Bounds on the charge dispersion of a superconducting island with Josephson energy −25 cos φ − 8 cos 4φ

A superconducting island has H = 4(n − g)² + V in units of its charging energy e²/2C, with V = −25 cos φ − 8 cos 4φ. The phase φ has period 2π, and n = −i d/dφ counts Cooper pairs, with no cut-off. The offset charge is g. Bound the charge dispersion, Δ, which is the ground energy at g = ½ minus that at g = 0.

Bounds, including derived ones, are rounded outwards (lower ones down, upper ones up). The relative width of Δ's interval comes from the printed numbers.

Gauging g away makes ψ periodic at g = 0 and antiperiodic at g = ½. Let E₀ be the lowest periodic level, and E₊ and E₋ the lowest even and odd antiperiodic ones, so that Δ = min(E₊, E₋) − E₀. In z = cos φ, V = −64z⁴ + 64z² − 25z − 8. Each of these states has the sign of a known function G, so μₜ = ∫zᵗ Gψ dφ are moments of a positive measure (Handy and Bessis). Write (H − E)Gh = GR, with primes for d/dz. Then ∫GRψ = 0 for h = zᵗ is their recursion, and their Hankel minors are nonnegative.
For E₀, with G = 1 and μ₀ = 1:
  R = (4z² − 4)h″ + 4zh′ + (−64z⁴ + 64z² − 25z − 8 − E)h
  −64μₜ₊₄ + 64μₜ₊₂ − 25μₜ₊₁ + [4(t² − 2) − E]μₜ − 4t(t − 1)μₜ₋₂ = 0
  μ₄ = (−8 − E − 25μ₁ + 64μ₂)/64
  μ₅ = (−4μ₁ − Eμ₁ − 25μ₂ + 64μ₃)/64
  μ₆ = (−16 − E − 25μ₁ + 72μ₂ − Eμ₂ − 25μ₃)/64
  μ₂μ₄ − μ₃² = (−8μ₂ − Eμ₂ − 25μ₁μ₂ + 64μ₂² − 64μ₃²)/64 ≥ 0
For E₊, with G = cos(φ/2) and μ₀ = 1:
  R = (4z² − 4)h″ + (8z − 4)h′ + (−64z⁴ + 64z² − 25z − 7 − E)h
  −64μₜ₊₄ + 64μₜ₊₂ − 25μₜ₊₁ + [(4t² + 4t − 7) − E]μₜ − 4tμₜ₋₁ − 4t(t − 1)μₜ₋₂ = 0
  μ₄ = (−7 − E − 25μ₁ + 64μ₂)/64
  μ₅ = (−4 + μ₁ − Eμ₁ − 25μ₂ + 64μ₃)/64
  μ₆ = (−15 − E − 33μ₁ + 81μ₂ − Eμ₂ − 25μ₃)/64
  μ₂μ₄ − μ₃² = (−7μ₂ − Eμ₂ − 25μ₁μ₂ + 64μ₂² − 64μ₃²)/64 ≥ 0
For E₋, with G = sin(φ/2) and μ₀ = 1:
  R = (4z² − 4)h″ + (8z + 4)h′ + (−64z⁴ + 64z² − 25z − 7 − E)h
  −64μₜ₊₄ + 64μₜ₊₂ − 25μₜ₊₁ + [(4t² + 4t − 7) − E]μₜ + 4tμₜ₋₁ − 4t(t − 1)μₜ₋₂ = 0
  μ₄ = (−7 − E − 25μ₁ + 64μ₂)/64
  μ₅ = (4 + μ₁ − Eμ₁ − 25μ₂ + 64μ₃)/64
  μ₆ = (−15 − E − 17μ₁ + 81μ₂ − Eμ₂ − 25μ₃)/64
  μ₂μ₄ − μ₃² = (−7μ₂ − Eμ₂ − 25μ₁μ₂ + 64μ₂² − 64μ₃²)/64 ≥ 0

An h with R > 0 contradicts this, and so excludes E. For G = 1 and E = −18.7,
  h = −z⁶ + 0.6z⁴ − 0.6z³ − 0.3z² − 0.6z − 0.03
  h′ = −6z⁵ + 2.4z³ − 1.8z² − 0.6z − 0.6
  h″ = −30z⁴ + 7.2z² − 3.6z − 0.6
  R = 64z¹⁰ − 102.4z⁸ + 63.4z⁷ − 97.1z⁶ − 15z⁵ + 162.54z⁴ − 58.92z³ − 23.73z² + 6.33z + 2.079
R is positive for −1 < z < 1, with minimum 0.19 at z ≈ 0.937. Here h changes sign at z ≈ −0.0512. Kept only where h < 0, so that hR < 0, the test function is a trial state of energy below E, so E₀ < −18.7.
For G = cos(φ/2) and E = −22,
  h = z⁴ − 0.4z² + 0.66
  h′ = 4z³ − 0.8z
  h″ = 12z² − 0.8
  R = −64z⁸ + 89.6z⁶ − 25z⁵ + 27.16z⁴ − 6z³ − 21.36z² − 13.3z + 13.1
R is positive for −1 < z < 1. As h > 0 too, the local energy E + R/h exceeds E, and E₊ > −22 (Barta).
The table has the best bounds found as more moments are used, each with an exactly checked h. Diagonalization guides the search for E.

moments up to | E₀ | E₊ | E₋ | Δ | seconds
z⁴ | [−33.1, 27.0] | [−32.1, 28.0] | [−32.1, 28.0] | ≤ 61.1 | 0.08
z⁶ | [−27.1, −7.1] | [−25.6, −8.3] | [−17.5, 1.4] | ≤ 18.8 | 0.08
z⁸ | [−21.8, −15.2] | [−21.2, −16.4] | [−8.0, 0.7] | ≤ 5.4 | 0.08
z¹⁰ | [−20.1, −18.9] | [−19.84, −19.11] | [−3.8, −3.02] | ≤ 0.99 | 0.1
z¹² | [−19.60, −19.43] | [−19.558, −19.46] | [−3.38, −3.11] | ≤ 0.14 | 0.1
z¹⁶ | [−19.5145, −19.5127] | [−19.51396, −19.51306] | [−3.2263, −3.2233] | ≤ 0.00144 | 0.2
z²⁰ | [−19.5136093, −19.5135996] | [−19.5135352, −19.5135306] | [−3.224687, −3.224671] | [0.0000644, 0.0000787] | 0.3
z²⁴ | [−19.513604491, −19.513604458] | [−19.513533034, −19.513533019] | [−3.224678533, −3.224678483] | [0.000071424, 0.000071472] | 0.5

The last interval for Δ has a width of 6.7×10⁻⁴ times its midpoint. At g = ½ the ground state is even about φ = 0 in this gauge, and the first excitation energy lies in [16.288854486, 16.288854551].

The same method gives Δ as the capacitance is scaled, with V and the unit of energy kept. The factors 2 and 3 were not tried, as diagonalization gives too small a Δ there.

factor | Δ
0.5 | [0.0073262, 0.0073285]
1 | [0.000071424, 0.000071472]